Glauber dynamics of a lattice gas on the square lattice

Every site of the square lattice (each site has 4 neighbours) has a particle (●) or none (○). A configuration's weight has a factor 1/2 per bond with both ends occupied and 2/3 per particle. At rate 1 each site is redrawn given the rest. Bound the generator's least nonzero decay rate Δ, for all large periodic systems whose sides are multiples of 6 cells.

All bounds and ranges are rounded outwards (lower limits down, upper ones up). The percentage width comes from the printed bounds.

Dobrushin's bound. A one-site difference between two coupled copies heals at rate 1. It spreads to a neighbour no faster than its influence, the total variation by which it changes that neighbour's law. So Δ ≥ 1 − Σ influence. Throughout, outside neighbours are treated as independent, even if shared or adjacent, which only adds cases. A site's law, as one neighbour (the partner) changes, with one row for each value of its odds:
other neighbours | odds ●:○ without the partner | P(●) if the partner is ●, ○ | influence
●●● | 1:12 | 1/25, 1/13 | 12/325
●●○ | 1:6 | 1/13, 1/7 | 6/91
●○○ | 1:3 | 1/7, 1/4 | 3/28
○○○ | 2:3 | 1/4, 2/5 | 3/20
Here 1 − (4·0.15) gives Δ ≥ 2/5.

Pairs. Minus the generator is a sum H of projectors hₓ = 1 − (conditional average over site x), which commute unless adjacent, so H² ≥ H + Σ{h,h′} over bonds. Also {h,h′} ≥ −c(h + h′), with c the two sites' maximal correlation given the rest. The largest distinct values:
their odds without each other | joint weights | c²
2:3, 2:3 | [[2,6], [6,9]] | 18²/(8·15·8·15) = 9/400
So the largest c equals the largest influence, and this gains nothing on Dobrushin.

The coefficient of h may depend on the other sites, which h leaves alone. An exact check shows {h,h′} + ah + a′h′ ≥ 0 with these a, listed by the site's odds without its partner, for partner ●, ○:
1:12 → 0.13, 0.04; 2:3 → 0.22, 0.13; 1:6 → 0.16, 0.06; 1:3 → 0.19, 0.1
Over its bonds, a site's a add up to 4·0.13 = 0.52 amid ●●●●; 0.04 + 3·0.16 = 0.52 amid ●●●○; 2·0.06 + 2·0.19 = 0.5 amid ●●○○; 0.22 + 3·0.1 = 0.52 amid ●○○○; 4·0.13 = 0.52 amid ○○○○. The largest possible sum is 0.52, so Δ ≥ 0.48.

Clusters. A semidefinite program shares the products in H² among the bonds and the connected sets of k sites, so that each set's Σb{h,h′} + Σah is ≥ 0 for every boundary. Then Δ ≥ 1 − Σa, summed over the sets that contain a site.
k | shapes | boundary cases | Δ ≥ (each a constant) | Δ ≥ (each a depends on the neighbours) | unknowns in the latter | seconds
2 | 1 | 10 | 0.399 | 0.508 | 8 | 0.02
3 | 1 | 40 | 0.431 | 0.516 | 27 | 0.05
4 | 3 | 149 | 0.464 | 0.521 | 61 | 0.8
5 | 4 | 663 | 0.498 | 0.526 | 153 | 33
Without the positive products of non-neighbours, k = 5 gives 0.514.

Upper bound. Δ ≤ ⟨H²⟩/⟨H⟩ for any test function. Take Σεₓuₓ, with u = 1, 0 on ●, ○ and ε alternating in sign. With dₓ = hₓuₓ, the ratio is 1 + 2Σ_bonds Re(ε*ε′)⟨dd′⟩/Σ_sites |ε|²⟨d²⟩. Each average lies between its extremes over all boundary conditions of a surrounding patch:
patch | ⟨d²⟩ | ⟨dd′⟩ | Δ ≤
8 sites (0.01 s) | 0.162 to 0.213 | 0.018 to 0.0283 | 0.662
10 sites (0.02 s) | 0.164 to 0.202 | 0.0183 to 0.0266 | 0.638
14 sites (0.03 s) | 0.167 to 0.189 | 0.0189 to 0.024 | 0.600
20 sites (0.4 s) | 0.175 to 0.187 | 0.0194 to 0.0217 | 0.586
Per cell, the last is 1 + (−4·0.0194)/(0.187). So 0.526 ≤ Δ ≤ 0.586, a width of 10% of the upper bound.